Size consistency of a 2-RDM bound: 3 electrons in 3 orbitals of S₃⁻ as a flat ring with equal angles and spacing 2.75 Å, far from a copy

A. S₃⁻, as a flat ring with equal angles and spacing 2.75 Å. We keep 3 electrons in 3 localized ROHF/cc-pVDZ orbitals of the doublet, and freeze the other 46. Filled in the mean field: 1 = σ(S2–S3). Half filled: 2 = σ*(S1–S2–S3). Empty: 3 = σ*(S2–S3).

B is a copy of A, with orbitals 4, 5 and 6.

H = Σ h_pq E_pq + ½ Σ (pq|rs)(E_pq E_rs − δ_qr E_ps), where E_pq = a_p†a_q + b_p†b_q, and a and b annihilate up and down electrons. Our bounds are for this finite model, defined by these rounded integrals, with h_pq = h_qp, (pq|rs) = (qp|rs) = (rs|pq) and all others zero. All energies are in millihartree.
h11 = −847, h22 = −618, h33 = −661, h44 = −847, h55 = −618, h66 = −661, h23 = −15, h56 = −15
(11|11) = 366, (11|22) = 277, (11|33) = 333, (22|22) = 283, (22|33) = 274, (33|33) = 343, (44|44) = 366, (44|55) = 277, (44|66) = 333, (55|55) = 283, (55|66) = 274, (66|66) = 343
(12|12) = 56, (13|13) = 70, (23|23) = 22, (45|45) = 56, (46|46) = 70, (56|56) = 22
(11|23) = 35, (33|23) = 21, (44|56) = 35, (66|56) = 21
(12|13) = 54, (45|46) = 54

A and B are so far apart that they don't interact, but we treat them as one system, so N = 6. Does the error of a lower bound add over the two, and how cheaply can we bound the energy E of the lowest singlet to within 0.15, using no density matrix that covers a whole molecule? The variational 2-RDM (two-electron reduced density matrix) lower bound, or bootstrap, is a semidefinite program. Its unknowns are the one- and two-body moments (expectation values), and it minimizes ⟨H⟩ under conditions that the true state meets. The moments that it finds, the minimizer, need not be those of any state. They can be taken real, and averaged over spin rotations, the changes of orbitals' signs that leave H unchanged and a common phase of A's orbitals. We start with the sum rules ⟨N⟩ = 6, ⟨E_pq N⟩ = 6⟨E_pq⟩ and ⟨S²⟩ = 0, and with ⟨O†O⟩ ≥ 0 for every O that removes two electrons (the P condition), adds two (Q) or moves one (G). At each step we try further conditions, going on to larger ones, up to a limit, if none gains much. We shortlist them by their results, and from that list keep the cheapest that meets the target, or else the cheapest that gains at least three quarters as much as the best.

For orbital 1, say, α1 = a1†a1, β1 = b1†b1, α1′ = 1 − α1, n1 = E11, m1 = 2 − n1, q1 = n1 − 1, S1 is its spin, and z1 and s1 project on zero and single occupation. A configuration lists the number of electrons in each orbital. The upper bound comes from a trial state, here the lowest singlet eigenvector, at −2945.081. Its main configurations, with their weights rounded down, are 210210 75.1%, 201210 5.8%, 210201 5.8%, 012210 3.2%, 210012 3.2%, 021210 2.3%. Numbers are computed in floating point unless they are called proved. Proved bounds are rounded outwards. Unproved energies and gains can be off by 1 in their last digit, as we round them so that they add up. Working uses the printed numbers, an expectation value given without working uses the unrounded moments, and a 0 may be a small number rounded.

The best way to share the electrons is A with 3 electrons and spin ½, at −1472.5404, and B with 3 electrons and spin ½, at −1472.5404. On each alone, P, Q and G leave gaps of 0.846 and 0.846, which add up to 1.692. H has no terms that link A and B, so equally good minimizers can differ in the moments that do, and a difference or violation there may cost no energy.

Step 1. P, Q and G give −2948.288, which leaves a gap of 3.207. We show a few of the moments, rounded, in units of 10⁻⁴. We mostly pick ones that differ a lot from the trial state's, or that a test below depends on.
moment | meaning | trial state | minimizer
s5 | σ*(S1–S2–S3) of B singly occupied | 9046 | 9440
z4 | σ(S2–S3) of B empty | 654 | 704
S1·S2 | spin correlation of σ(S2–S3) of A and σ*(S1–S2–S3) of A | 0 | 270
S1·S5 | spin correlation of σ(S2–S3) of A and σ*(S1–S2–S3) of B | 0 | −312
S2·S4 | spin correlation of σ*(S1–S2–S3) of A and σ(S2–S3) of B | 0 | −312
S4·S5 | spin correlation of σ(S2–S3) of B and σ*(S1–S2–S3) of B | 0 | 270
E31² | a pair from σ(S2–S3) of A to σ*(S2–S3) of A | −3628 | −3786
Against the trial state, the minimizer changes the terms of H that move no electrons by −7.92. Among the others, it saves most on moving a pair from σ(S2–S3) of A to σ*(S2–S3) of A (−1.10), then a pair from σ(S2–S3) of B to σ*(S2–S3) of B (−1.10).

From the trial state to the minimizer, A's mean number of electrons goes 3.0000 → 3.0000, its variance 0.0000 → 0.0002 and its squared spin 0.7500 → 0.9029. A's energy changes by −1.6035, and B's by −1.6035.

At each step we separately build a bound on each molecule's own energy, and may reserve a numbered test for one of them, even if other kinds of test promise more. To find the other numbered tests, we scan thousands of simple inequalities at the minimizer, and pick a few that it breaks, favouring short ones with a large estimated gain.

(1) X = β4′ + β5 − α4′ takes integer values, so X(X − 1) ≥ 0.
⟨½X(X − 1)⟩ = ⟨α4′ − α4′β4′ − α4′β5 + β4′β5⟩ = 716 − 704 − 520 + 340 = −168, which is impossible. The trial state gives 0.

(2) An orbital that is empty or doubly occupied acts as a spin ½ (Anderson's pseudospin), which adding a pair flips. W = ¼[(n4 − 1)(n5 − 1) + (E45² + E54²)] is a product of the pseudospins of σ(S2–S3) of B and σ*(S1–S2–S3) of B. It is ¼ or −¾ if neither is singly occupied, and otherwise 0. So W ≥ −¾(1 − s5).
⟨¾(1 − s5) + W⟩ = ⟨¾ + ¼ q5 − ¾ s5 − ¼ m4q5 + ½ E54²⟩ = 7500 + ¼(−514) − ¾(9440) − ¼(287) + ½(−810) ≈ −185, which is impossible. The trial state gives 45. Mixing in 185/230 ≈ 80% of the trial state would repair it, so alone it can close at most that much of the gap.

(3) Let F be the part of H on molecule A.
Diagonalizing it for each number of electrons and spin that can occur there, and rounding down to eighths, shows that F is at least: (0, 0) 0, (1, ½) −847, (2, 0) −1363.25, (2, 1) −1278.625, (3, ½) −1472.625, (3, 3/2) −1390, (4, 0) −1299.75, (4, 1) −1261, (5, ½) −828.125, (6, 0) −20.
With X = n1 + n2 + n3 − 3 and T = S1 + S2 + S3, it follows that F ≥ L = −1495.125 + 21 X + 151 X² + 28 T². This is a subsystem constraint.
As plain numbers, the minimizer has ⟨F⟩ = −1474.14, ⟨X⟩ = 0, ⟨X²⟩ = 0.0002 and ⟨T²⟩ = 0.9029, so ⟨F − L⟩ = −1474.14 + 1495.125 − 21(0) − 151(0.0002) − 28(0.9029) ≈ −4.33, which is impossible. The trial state gives 1.58. So alone it can close at most 4.33/5.91 ≈ 73% of the gap.

Erdahl's T2 condition is ⟨O†O + OO†⟩ ≥ 0 for any sum O of products of a creator followed by two annihilators. The three-body terms cancel. T2′ extends T2 by letting each of its two squares add its own single annihilators, on any of the same orbitals, to O. Braces limit O to some orbitals. Three sets in braces give the orbitals for each of O's three factors. Doublet or quartet limits O to that spin. We can ask that a few orbitals have a positive reduced density matrix, with only the electron numbers and spins that the other orbitals can complete. Its higher moments are new unknowns, shared with any other condition on those orbitals. The Brillouin conditions are ⟨[H, E_pq]⟩ = 0, which holds in any eigenstate.
A condition's cost is its number of Lagrange multipliers: one for an equation or inequality, and r(r + 1)/2 for each spin block with r rows, which makes 2034 for P, Q and G. Its least eigenvalue is that of its matrix at the current minimizer, in the moments' units, with a row for each distinct product of operators. Its gain is the rise in the bound when we add it and solve again. A density matrix has a row for each allowed state. Higher moments are chosen to make the least eigenvalue as large as possible, even where kept conditions share them.
We usually include T1 or T2 on one whole molecule, drawn at random. To search for good orbitals for another condition, we estimate the gains of many choices, solve with up to three of the most promising, and list the best. Other candidates may just take the orbitals of a numbered test. In all we solve with 21 conditions, and list 12.
condition | cost | least eigenvalue | gain
(1) alone | 1 | – | 0.877
(2) alone | 1 | – | 0.421
(3) alone | 1 | – | 1.118
Brillouin conditions | 15 | – | 0.000
density matrix of {4,5} | 15 | −132 | 1.672
(2) for every choice of orbitals | 30 | – | 0.595
T2′ on {4,5} | 81 | −367 | 1.413
density matrix of {1,4,5} | 105 | −33 | 1.854
doublet T2 on {1,2}†{1,2,3}{1,2,3} | 171 | −438 | 2.264
T2 on {1,2}†{1,2,3}{1,2,3} | 192 | −438 | 2.264
T2′ on {1,2}†{2,3}{1,2,3} | 274 | −450 | 2.300
T2 on {4,5,6} | 423 | −464 | 2.294
Nothing comes from the Brillouin conditions, since P, Q and G are the same in any orbitals, so that no rotation of the minimizer can lower its energy. We keep the density matrix of {1,4,5}, and the gap falls to 1.353.

Step 2.
moment | meaning | trial state | minimizer
n3m4 | electrons in σ*(S2–S3) of A times holes in σ(S2–S3) of B | 224 | 814
S4·S6 | spin correlation of σ(S2–S3) of B and σ*(S2–S3) of B | 0 | −38
S5·S6 | spin correlation of σ*(S1–S2–S3) of B and σ*(S2–S3) of B | 0 | 124
E64² | a pair from σ(S2–S3) of B to σ*(S2–S3) of B | −3628 | −3745
E31E12 | electrons from σ(S2–S3) of A to σ*(S2–S3) of A and from σ*(S1–S2–S3) of A to σ(S2–S3) of A | 323 | 195

A's mean number of electrons goes 3.0000 → 2.9946, its variance 0.0000 → 0.0003 and its squared spin 0.7500 → 0.7707. A's energy changes by −1.098, and B's by −0.255.

(4) This tests the amplitude for moving an electron from σ*(S1–S2–S3) of A to σ*(S2–S3) of A with the T2′ operators u = b1†a1b2, v = α1′a3 and w = β1′a3, writing (u,v) for ⟨u†v + vu†⟩.
(u,u) = ⟨α1β1′β2 + α1′β1β2′⟩ = ⟨α1′ − α1′β1′ − α1′β2 + β1′β2⟩ = 682 − 677 − 454 + 412 = −37, which is already impossible
(v,v) = ⟨α1′α3 + α1′α3′⟩ = ⟨α1′⟩ = 682
(w,w) = ⟨β1′α3 + β1′α3′⟩ = ⟨β1′⟩ = 682
(u,v) = ⟨−a3†b1†b2a1⟩ = 22
(u,w) = ⟨a3†b1†b2a1⟩ = −22
(v,w) = ⟨α1′β1′⟩ = 677
For O = 2u − v + w, (O,O) = 4(−37) + 682 + 682 − 4(22) + 4(−22) − 2(677) = −314, which is impossible. The trial state gives 0.

(5) The spin of σ*(S2–S3) of B can couple to σ(S2–S3) of B only while that holds one electron, and S4·S6 is −¾ in a singlet and ¼ in a triplet. So S4·S6 ≥ −¾ s4.
⟨¾ s4 + S4·S6⟩ = ¾(9) + (−38) ≈ −31, which is impossible. The trial state gives 0.

We solve with 18 conditions, and list 10.
condition | cost | least eigenvalue | gain
(4) alone | 1 | – | 0.538
(5) alone | 1 | – | 0.121
(4) with any coefficients | 6 | −54 | 0.540
(5) for every choice of orbitals | 30 | – | 0.337
T2′ on {1,2} | 81 | −80 | 0.311
density matrix of {1,2,5} | 105 | −8.5 | 0.574
T2′ on {1,2}†{2,3}{1,2,3} | 274 | −184 | 0.964
doublet T2 on {1,2,3} | 378 | −153 | 0.962
T2′ on {1,2,3}†{1,3}{2,3} | 423 | −173 | 0.978
T2 on {1,2,3} | 423 | −153 | 0.962
We keep T2′ on {1,2}†{2,3}{1,2,3}, and the gap falls to 0.389.

Step 3.
moment | meaning | trial state | minimizer
m1m4 | holes in σ(S2–S3) of A times holes in σ(S2–S3) of B | 171 | 807
m1n6 | holes in σ(S2–S3) of A times electrons in σ*(S2–S3) of B | 224 | 1229
m4n6 | holes in σ(S2–S3) of B times electrons in σ*(S2–S3) of B | 2068 | 2194
E65 | an electron from σ*(S1–S2–S3) of B to σ*(S2–S3) of B | −2103 | −1993
E64E45 | electrons from σ(S2–S3) of B to σ*(S2–S3) of B and from σ*(S1–S2–S3) of B to σ(S2–S3) of B | 323 | 189

A's mean number of electrons goes 3.0000 → 2.9983, its variance 0.0000 → 0.0002 and its squared spin 0.7500 → 0.7466. A's energy changes by −0.037, and B's by −0.352.

(6) This tests the amplitude for moving an electron from σ*(S1–S2–S3) of B to σ*(S2–S3) of B with the T2 operators u = b4†a4b5 and v = b4†a4b6.
(u,u) = ⟨α4β4′β5 + α4′β4β5′⟩ = ⟨α4′ − α4′β4′ − α4′β5 + β4′β5⟩ = 661 − 658 − 445 + 444 = 2
(v,v) = ⟨α4β4′β6 + α4′β4β6′⟩ = ⟨α4′ − α4′β4′ − α4′β6 + β4′β6⟩ = 661 − 658 − 541 + 557 = 19
(u,v) = ⟨−b6†b5α4′ + b6†b5β4′⟩ = −146 + 120 = −26
For O = u + v, (O,O) = 2 + 19 + 2(−26) = −31, which is impossible. The trial state gives 0.

(7) X = β5 + α6 − α4′ takes integer values, so X(X − 1) ≥ 0.
⟨½X(X − 1)⟩ = ⟨α4′ − α4′β5 − α4′α6 + β5α6⟩ = 661 − 445 − 557 + 306 = −35, which is impossible. The trial state gives 0.

T1 is like T2, but for products of three annihilators.
We solve with 17 conditions, and list 11.
condition | cost | least eigenvalue | gain
(7) alone | 1 | – | 0.180
(6) with any coefficients | 3 | −17 | 0.301
T2 on {4}†{4}{5,6} | 13 | −36 | 0.341
doublet T2 on {3,4}†{4}{5,6} | 36 | −53 | 0.342
T1 on {4,5,6} | 37 | −64 | 0.389
T2′ on {4}†{4}{5,6} | 58 | −40 | 0.341
(7) for every choice of orbitals | 60 | – | 0.266
(6) for every choice of orbitals | 60 | – | 0.285
T2′ on {4,6} | 81 | −13 | 0.116
density matrix of {2,4,6} | 105 | −3.8 | 0.116
T2′ on {1,2,3}†{1,3}{2,3} | 423 | −15 | 0.015
The last addition has cut the gain of T2′ on {1,2,3}†{1,3}{2,3} from 0.978 to 0.015. We keep (6) with any coefficients, and the gap falls to 0.088.

In place of our additions, the density matrices of {1,2,3} and {4,5,6} would treat each molecule exactly, cost 210 and leave 0.000. Since H conserves A's number of electrons, we could also fix it with further sum rules, and take the least of the bounds for all possible numbers. For those nearest the trial state's, P, Q and G alone then give −2662.945 for 2, −2948.207 for 3 and −2662.945 for 4.

Our three additions cost 382, and meet the target. Leaving out each addition in turn would lose 0.054, 0.977 and 0.301. So the density matrix of {1,4,5}, the costliest that the target can spare, could now be dropped, which would save 105 and leave a gap of 0.142. For comparison, P, Q and G would leave 0.000 with all of T1 at a cost of 2695, or 0.000 with all of T2′ at a cost of 30201.

For the conditions that we kept, the Lagrange multipliers write H as a constant plus terms with nonnegative expectation values (a sum-of-squares certificate, too long to print). Rounding them and the trial state, checking in exact arithmetic and rounding the result outwards proves −2945.169 ≤ E ≤ −2945.080.
Evaluating the certificate in the trial state shows where the remaining gap is, rounded so as to add up: 0.060 in P, 0.001 in Q, 0.026 in G and 0.001 in the density matrix of {1,4,5}. The other conditions have under 0.001 each.